A donor near a hard surface in a strong magnetic field

A unit charge sits at the origin, and the electron is kept to −0.1 < z by a hard wall, with no image forces. In effective atomic units the nonrelativistic electron has H = ½(p + A)² − 10 − 1/r, with A = 10(−y, x, 0), so B = 20, and the lowest Landau level is at 0. In the 3D continuum, enclose E, the second level with L_z = −2.

Bounds, including those on constants and percentages, are rounded outwards (lower ones down, upper ones up), as are the least and greatest depths. Gaps and percentages come from the printed numbers.

The Landau level n costs 20n. Let Vₙ(z) be the attraction's element between levels 0 and n. A unit charge at the origin has V₀ = √10·[(3 − 4ζ² + 4ζ⁴)g + 6ζ − 4ζ³]/8, with ζ = √10·|z| and g = √π exp(ζ²) erfc ζ. That peaks at (3/8)√(10π) ≤ 2.11, where (Vₙ/V₀)² = 1/12, 3/128 and 5/512 for n = 1, 2, 3, and falls as 1/|z| − 0.15/|z|³. On n ≥ 1, a computed matrix norm gives 1/r ≤ 0.53n√B, so the attraction uses at most 0.53/√20 ≤ 0.12 of those levels' cost. Completing the square on them puts E between the second levels of the 1D wells V₀ and
  W = V₀ + Y/0.88,  Y = Σ Vₙχₙ over all n ≥ 1.
Freezing z gives χₙ = Vₙ/(20n), and Schur's test allows the smoothed χₙ = (20n + ½p_z²)⁻¹Vₙ, taken on the whole line. The table's Y is summed from unrounded Vₙ.
z | axial attraction | V₀ | V₁ | V₂ | frozen Y | smoothed Y
0 | ∞ | 2.10 | 0.607 | 0.32 | 0.022 | 0.018
0.125 | 8.00 | 2.01 | 0.530 | 0.26 | 0.016 | 0.014
0.25 | 4.00 | 1.81 | 0.395 | 0.16 | 0.0086 | 0.0084
0.5 | 2.00 | 1.39 | 0.194 | 0.054 | 0.0020 | 0.0023
1 | 1.00 | 0.882 | 0.0541 | 0.0073 | 1.5e-4 | 1.8e-4
2.5 | 0.400 | 0.391 | 0.00506 | 1.6e-4 | 1.3e-6 | 1.3e-6
10 | 0.100 | 0.0999 | 8.61e-5 | 1.8e-7 | 3.7e-10 | 3.7e-10

The nodes of u″ = −q²u, q² = 2(depth + ε), count the levels below ε. Take ε = −0.139 with the frozen W's greatest depth in each step, and ε = −0.087 with V₀'s least. Start from u(−0.1) = 0, and carry q and u′/u unrounded.
z | greatest | q | final u′/u | least | q | final u′/u
−0.1 to 0.4 | 2.13 | 2.00 | 1.29 | 1.54 | 1.70 | 1.49
0.4 to 0.6 | 1.56 | 1.69 | 0.550 | 1.25 | 1.53 | 0.773
0.6 to 0.9 | 1.27 | 1.50 | −0.152 | 0.956 | 1.32 | 0.178
0.9 to 1.1 | 0.96 | 1.28 | −0.504 | 0.816 | 1.21 | −0.115
1.1 to 1.5 | 0.819 | 1.17 | −1.39 | 0.626 | 1.04 | −0.602
1.5 to 2.8 | 0.629 | 0.990 | 1.25 (after a node) | 0.349 | 0.724 | 11.3 (after a node)
2.8 to 3.8 | 0.352 | 0.653 | 0.305 | 0.259 | 0.587 | 0.791
3.8 to 4.4 | 0.261 | 0.494 | 0.130 | 0.224 | 0.523 | 0.416
4.4 to 5.1 | 0.226 | 0.417 | 0.00397 | 0.194 | 0.463 | 0.200
5.1 to 5.8 | 0.196 | 0.338 | −0.0771 | 0.171 | 0.410 | 0.0695
5.8 to 6.6 | 0.172 | 0.257 | −0.139 | 0.15 | 0.355 | −0.0322
6.6 to 7.4 | 0.152 | 0.161 | −0.181 | 0.134 | 0.307 | −0.112
7.4 to 9 | 0.135 | 0.0894i | −0.235 | 0.11 | 0.214 | −0.232
9 to 11 | 0.112 | 0.232i | −0.240 | 0.0906 | 0.0849 | −0.463
Beyond 11 the depths 0.091 and 0 add a node if u′/u < −0.310 and −0.417. With 1 and 2 nodes, −0.139 ≤ E ≤ −0.087.

With fine steps, and χ₁ to χ_N smoothed and used in the trial f(z)(|0⟩ + Σχₙ|n⟩):
N | lower | upper | gap/binding | seconds
0 | −0.112596 | −0.112498 | 0.087% | 0.2
1 | −0.112598 | −0.112549 | 0.044% | 0.2
3 | −0.112598 | −0.112553 | 0.040% | 0.2
10 | −0.112598 | −0.112554 | 0.039% | 0.2
Relative gaps use the electron's binding energy at the best upper bound, 0.112554. The adiabatic approximation, which keeps V₀ alone, has its level between −0.112514 and −0.112498. So the fine steps account for a gap of at most 0.015%, and that approximation misses between 0.035% and 0.088% of the binding.

The adiabatic state has ⟨V₀⟩ ≈ 0.210, ⟨z⟩ ≈ 6.6 and √⟨z²⟩ ≈ 7.15 (uncertified), and rms distance from the axis √(6/20) ≈ 0.548.

Varying L_z:
L_z | lower | upper
0 | −0.12742 | −0.12695
−1 | −0.117823 | −0.117736
−2 | −0.112598 | −0.112554
−3 | −0.108909 | −0.108879
−4 | −0.106037 | −0.106013
−5 | −0.103678 | −0.103657